Relaxation rate of a facilitated spin chain

In equilibrium the sites of an infinite chain independently hold 0 or 1, with probabilities 1/2 and 1/2. Site i is redrawn at rate 1 if at least one of the sets {i − 1} and {i − 2, i + 1, i + 2} holds only 1's, and is frozen otherwise. Bound the generator's gap Δ.

All bounds are rounded outwards (lower ones down, upper ones up). The percentage width comes from the printed bounds, as does the percentage after “at least”, which is rounded down.

Minus the generator is H = Σhᵢ, where hᵢ = g(1 − average over site i), and the rate g depends on the context, which is written with a dot for that site. A site with 11 on its left is always mobile, so that string can spread to free any site, and only constants are invariant.

On 2 free sites (in parentheses) between fixed ones, the nonzero blocks of H are
00(10,11)00 (and 5 more with this spectrum): [[1,−1], [−1,1]]/2, eigenvalues 0, 1
01(00,01,10,11)00 (and 5 more with this spectrum): [[1,0,−1,0], [0,1,0,−1], [−1,0,2,−1], [0,−1,−1,2]]/2, characteristic polynomial x(x − 1)(2x² − 4x + 1), eigenvalues 0, (2 − √2)/2, 1, (2 + √2)/2
01(00,01,10,11)11 (and 1 more with this spectrum): [[2,−1,−1,0], [−1,2,0,−1], [−1,0,2,−1], [0,−1,−1,2]]/2, eigenvalues 0, 1 (×2), 2
10(01,10,11)10 (and 1 more with this spectrum): [[1,0,−1], [0,1,−1], [−1,−1,2]]/2, eigenvalues 0, 1/2, 3/2

On 3 free sites, the slowest blocks of H are
01(000,001,010,011,100,101,110,111)00 (and 3 more with this spectrum): [[1,0,0,0,−1,0,0,0], [0,1,0,0,0,−1,0,0], [0,0,2,−1,0,0,−1,0], [0,0,−1,2,0,0,0,−1], [−1,0,0,0,2,0,−1,0], [0,−1,0,0,0,2,0,−1], [0,0,−1,0,−1,0,3,−1], [0,0,0,−1,0,−1,−1,3]]/2, characteristic polynomial x(x − 1)²(2x² − 4x + 1)(2x³ − 8x² + 8x − 1), eigenvalues 0, 0.145, (2 − √2)/2, 1 (×2), 1.40, …
01(000,001,010,011,100,101,110,111)10 (and 1 more with this spectrum): [[1,0,0,0,−1,0,0,0], [0,2,0,−1,0,−1,0,0], [0,0,2,−1,0,0,−1,0], [0,−1,−1,3,0,0,0,−1], [−1,0,0,0,2,0,−1,0], [0,−1,0,0,0,2,0,−1], [0,0,−1,0,−1,0,3,−1], [0,0,0,−1,0,−1,−1,3]]/2, characteristic polynomial x(x − 1)(2x − 3)(8x⁵ − 52x⁴ + 120x³ − 118x² + 46x − 5), eigenvalues 0, 0.173, 0.587, 1, 1.26, …

Upper bounds. A test function Σₓe^(ikx)uₓ gives Δ ≤ f/S, its Dirichlet form over its variance, per site. Below, [w] is 1 where the string w occurs and 0 elsewhere. For u = [000000] at k = 0, f sums probability × rate × |change|² over one direction of each move that contributes: 1(1→0)00000 1/128 × 1/2 × 1. S is the Fourier sum of the covariances at all distances. The best few distinct bounds from each length of string, with k the best multiple of π/2 or π/3 for each u:
u | mean | covariance at distance 0, 1, … | k | S | f | Δ ≤
[0] | 1/2 | 1/4 | 0 | 1/4 | 9/64 | 9/16
[00] | 1/4 | 3/16, 1/16 | 0 | 5/16 | 5/64 | 1/4
[01] | 1/4 | 3/16, −1/16 | π | 5/16 | 1/8 | 2/5
[000] | 1/8 | 7/64, 3/64, 1/64 | 0 | 15/64 | 1/32 | 2/15
[001] | 1/8 | 7/64, −1/64, −1/64 | π/2 | 9/64 | 3/64 | 1/3
[0000] | 1/16 | 15/256, 7/256, 3/256, 1/256 | 0 | 37/256 | 1/64 | 4/37
[00000] | 1/32 | 31/1024, 15/1024, 7/1024, 3/1024, … | 0 | 83/1024 | 1/128 | 8/83
[000000] | 1/64 | 63/4096, 31/4096, 15/4096, 7/4096, … | 0 | 177/4096 | 1/256 | 16/177
Optimizing u on 2, 3, 7, 9 sites (2, 4, 64, 256 parameters, 0.3 s) gives Δ ≤ 0.236, 0.120, 0.0557, 0.0481 at k = 0.

Lower bounds. Let εₘ be the least nonzero level of m consecutive terms with the worst fixed boundary. Terms more than 2 apart commute, so their products are ≥ 0, and ‖h‖ ≤ 1. Squaring the block and adding its translates, as Knabe did, then gives Δ ≥ (mεₘ − 2²)/(m − 2), which no length below makes positive. More flexibly, a semidefinite program makes Σᵢⱼhᵢhⱼ/(m − |i − j|) − γΣhᵢ/m + Y⊗1 − 1⊗Y ≥ 0 on the block, where Y acts on the excited states of m − 1 terms, within each class of strings that they connect. Over all translates Y cancels and only distant products are missing, so H² ≥ γH and Δ ≥ γ.
m | largest matrix | εₘ ≥ | that boundary | unknowns in Y | γ | seconds
3 | 8 | 0.1453 | 01…00 | 60 | fails (≈ −0.32) | 0.04
4 | 16 | 0.1005 | 01…00 | 312 | 0.00208 | 0.2
5 | 32 | 0.0783 | 01…00 | 1368 | 0.0237 | 1
6 | 64 | 0.0661 | 01…00 | 5720 | 0.0287 | 42
7 | 128 | 0.0585 | 01…00 | – | not run | 0.1
8 | 256 | 0.0533 | 01…00 | – | not run | 0.5

What mattered at m = 5. Each version of that inequality is limited by a worst block state (uncertified), whose products at distance 0, 1, … add up to about the best γ, in units of its energy. With Y = 0 it has 47, 8, 44, 1, <1% of its energy on successive terms, whereas Y forces equal shares.
version | % of its energy in the leading contexts | products by distance | γ
Y = 0 | 10·11: 49, 01·00: 10, 11·00: 8, 11·01: 7, the rest: 26 | 1.000, −0.177, −1.088, 0.007, ≈0 | none
no products beyond distance 2 | 11·00: 32, 11·01: 16, 10·11: 13, 11·10: 12, the rest: 27 | 1.000, −0.775, −0.292 | none
full | 11·00: 71, 01·00: 15, 11·10: 7, 01·10: 3, the rest: 4 | 1.0000, −1.0491, 0.0548, 0.0144, 0.0036 | 0.0237

So 0.0287 ≤ Δ ≤ 0.0481, a width of 40% of the upper bound. The level ε₈ exceeds Δ by at least 10%.